Tsirelson's bound for a Bell operator with 5 + 4 observables

Hermitian operators Aᵢ on one system and Bⱼ on another all square to 1. Let E₀ be the least mean of H over all such operators and all states. Does the bound for numbers ±1 still hold?
  (a) H = A₁(B₁ + B₂ + 3B₃) + A₂(2B₁ + B₂ − 3B₄) + A₃(B₁ − 3B₃) + A₄(3B₁ − 3B₃ + 2B₄) + A₅(B₂ + 3B₃)
  (b) H = A₁(3B₁ + B₂ + 2B₃) + A₂(B₁ + 3B₂ + 2B₄) + A₃(3B₁ − B₃) + A₄(2B₁ − 3B₃ − 3B₄) + A₅(2B₂ + B₃)
  (c) H = A₁(B₁ + 2B₂ + 2B₃) + A₂(B₁ − B₂ − B₄) + A₃(B₁ − 2B₃) + A₄(B₁ + B₃ + B₄) + A₅(2B₂ + B₃)
  (d) H = A₁(B₁ + 2B₂ + B₃) + A₂(B₁ + B₂ + 2B₄) + A₃(2B₁ + B₃) + A₄(2B₁ − 2B₃ − 2B₄) + A₅(2B₂ − B₃)

Bounds are rounded outwards (lower ones down, upper ones up). Percentages come from the rounded numbers as printed.

(a) Write H = Σ AᵢCᵢ. With numbers ±1, the best A's give −Σ|Cᵢ|, and B₁ = 1 loses nothing. The signs of the B's give Σ|Cᵢ| = 13 for ++++, 19 for +++−, 15 for ++−+, 17 for ++−−, 11 for +−++, 13 for +−+−, 21 for +−−+, 19 for +−−−. So classically H ≥ −21.

For operators, with braces for anticommutators,
  C₁² = 11 + {B₁, B₂} + 3{B₁, B₃} + 3{B₂, B₃}
  C₂² = 14 + 2{B₁, B₂} − 6{B₁, B₄} − 3{B₂, B₄}
  C₃² = 10 − 3{B₁, B₃}
  C₄² = 22 − 9{B₁, B₃} + 6{B₁, B₄} − 6{B₃, B₄}
  C₅² = 10 + 3{B₂, B₃}
Weights are chosen roughly in proportion to 1/√⟨Cᵢ²⟩ at a numerical minimum of ⟨H⟩. The anticommutators cancel or fit into squares: W = 4C₁² + 3C₂² + 4C₃² + 2C₄² + 4C₅² = 210 + 10{B₁, B₂} − 18{B₁, B₃} − 6{B₁, B₄} + 24{B₂, B₃} − 9{B₂, B₄} − 12{B₃, B₄} = 310 − [(1/2)(4B₁ − 5B₂ + 9B₃ + 3B₄)² + (1/2)(−3B₂ + B₃ − 3B₄)² + (2/7)(7B₂ + 6B₄)² + (5/7)B₄²] ≤ 310. As ⟨AᵢCᵢ⟩² ≤ ⟨Cᵢ²⟩, Cauchy–Schwarz gives ⟨H⟩² ≤ (1/4 + 1/3 + 1/4 + 1/2 + 1/4)·310 = 2945/6, and E₀ ≥ −22.1548.

In a singlet, spin components along unit vectors a and b have the mean product −a·b, so an Aᵢ along Cᵢ gives minus its length. With Pauli matrices Z and X, take B₁ = Z, B₂ = X, B₃ = −(3/5)Z + (4/5)X, B₄ = −X. Then
  C₁ = −(4/5)Z + (17/5)X, of length √305/5
  C₂ = 2Z + 4X, of length 2√5
  C₃ = (14/5)Z − (12/5)X, of length 2√85/5
  C₄ = (24/5)Z − (22/5)X, of length 2√265/5
  C₅ = −(9/5)Z + (17/5)X, of length √370/5
and ⟨H⟩ ≤ −22.0114, which breaks the classical bound.

Hence −22.1548 ≤ E₀ ≤ −22.0114, a gap of 14% of the trial state's violation of the classical bound (22.0114 − 21 = 1.0114).

(b) The signs of the B's give Σ|Cᵢ| = 21 for ++++, 15 for +++−, 15 for ++−+, 17 for ++−−, 11 for +−++, 13 for +−+−, 9 for +−−+, 19 for +−−−. So classically H ≥ −21.

For operators,
  C₁² = 14 + 3{B₁, B₂} + 6{B₁, B₃} + 2{B₂, B₃}
  C₂² = 14 + 3{B₁, B₂} + 2{B₁, B₄} + 6{B₂, B₄}
  C₃² = 10 − 3{B₁, B₃}
  C₄² = 22 − 6{B₁, B₃} − 6{B₁, B₄} + 9{B₃, B₄}
  C₅² = 5 + 2{B₂, B₃}
Then W = 3C₁² + 3C₂² + 5C₃² + 2C₄² + 5C₅² = 203 + 18{B₁, B₂} − 9{B₁, B₃} − 6{B₁, B₄} + 16{B₂, B₃} + 18{B₂, B₄} + 18{B₃, B₄} = 317 − [(3B₁ − 6B₂ + 3B₃ + 2B₄)² + (2B₂ + B₃ − 3B₄)² + 21(B₃ − B₄)²] ≤ 317. So ⟨H⟩² ≤ (1/3 + 1/3 + 1/5 + 1/2 + 1/5)·317 = 14899/30, and E₀ ≥ −22.2853.

Take B₁ = Z, B₂ = (3/5)Z + (4/5)X, B₃ = X, B₄ = X. Then
  C₁ = (18/5)Z + (14/5)X, of length 2√130/5
  C₂ = (14/5)Z + (22/5)X, of length 2√170/5
  C₃ = 3Z − X, of length √10
  C₄ = 2Z − 6X, of length 2√10
  C₅ = (6/5)Z + (13/5)X, of length √205/5
and ⟨H⟩ ≤ −22.1264, which breaks the classical bound.

Hence −22.2853 ≤ E₀ ≤ −22.1264, a gap of 14% of the trial state's violation of the classical bound (22.1264 − 21 = 1.1264).

(c) The signs of the B's give Σ|Cᵢ| = 13 for ++++, 11 for +++−, 7 for ++−+, 7 for ++−−, 7 for +−++, 7 for +−+−, 11 for +−−+, 13 for +−−−. So classically H ≥ −13.

For operators,
  C₁² = 9 + 2{B₁, B₂} + 2{B₁, B₃} + 4{B₂, B₃}
  C₂² = 3 − {B₁, B₂} − {B₁, B₄} + {B₂, B₄}
  C₃² = 5 − 2{B₁, B₃}
  C₄² = 3 + {B₁, B₃} + {B₁, B₄} + {B₃, B₄}
  C₅² = 5 + 2{B₂, B₃}
Then W = 2C₁² + 4C₂² + 4C₃² + 4C₄² + 3C₅² = 77 + 14{B₂, B₃} + 4{B₂, B₄} + 4{B₃, B₄} = 121 − [2(−B₂ − B₃ + 2B₄)² + 16(B₂ − B₃)²] ≤ 121. So ⟨H⟩² ≤ (1/2 + 1/4 + 1/4 + 1/4 + 1/3)·121 = 2299/12, and E₀ ≥ −11√57/6 ≥ −13.8414.

Take B₁ = Z, B₂ = X, B₃ = X, B₄ = X. Then
  C₁ = Z + 4X, of length √17
  C₂ = Z − 2X, of length √5
  C₃ = Z − 2X, of length √5
  C₄ = Z + 2X, of length √5
  C₅ = 3X, of length 3
and ⟨H⟩ = −3 − 3√5 − √17 ≤ −13.8313, which breaks the classical bound.

Hence −13.8414 ≤ E₀ ≤ −13.8313, a gap of 1.2% of the trial state's violation of the classical bound (13.8313 − 13 = 0.8313).

(d) The signs of the B's give Σ|Cᵢ| = 14 for ++++, 10 for +++−, 12 for ++−+, 12 for ++−−, 10 for +−++, 10 for +−+−, 8 for +−−+, 12 for +−−−. So classically H ≥ −14.

For operators,
  C₁² = 6 + 2{B₁, B₂} + {B₁, B₃} + 2{B₂, B₃}
  C₂² = 6 + {B₁, B₂} + 2{B₁, B₄} + 2{B₂, B₄}
  C₃² = 5 + 2{B₁, B₃}
  C₄² = 12 − 4{B₁, B₃} − 4{B₁, B₄} + 4{B₃, B₄}
  C₅² = 5 − 2{B₂, B₃}
Then W = 4C₁² + 4C₂² + 5C₃² + 3C₄² + 6C₅² = 139 + 12{B₁, B₂} + 2{B₁, B₃} − 4{B₁, B₄} − 4{B₂, B₃} + 8{B₂, B₄} + 12{B₃, B₄} = 191 − [(−3B₁ + 4B₂ + B₃ − 2B₄)² + (B₁ + B₃ − 2B₄)² + 8(B₃ − B₄)²] ≤ 191. So ⟨H⟩² ≤ (1/4 + 1/4 + 1/5 + 1/3 + 1/6)·191 = 1146/5, and E₀ ≥ −15.1394.

Take B₁ = Z, B₂ = Z, B₃ = X, B₄ = (5/13)Z + (12/13)X. Then
  C₁ = 3Z + X, of length √10
  C₂ = (36/13)Z + (24/13)X, of length 12√13/13
  C₃ = 2Z + X, of length √5
  C₄ = (16/13)Z − (50/13)X, of length 2√689/13
  C₅ = 2Z − X, of length √5
and ⟨H⟩ ≤ −15.0008, which breaks the classical bound.

Hence −15.1394 ≤ E₀ ≤ −15.0008, a gap of 14% of the trial state's violation of the classical bound (15.0008 − 14 = 1.0008).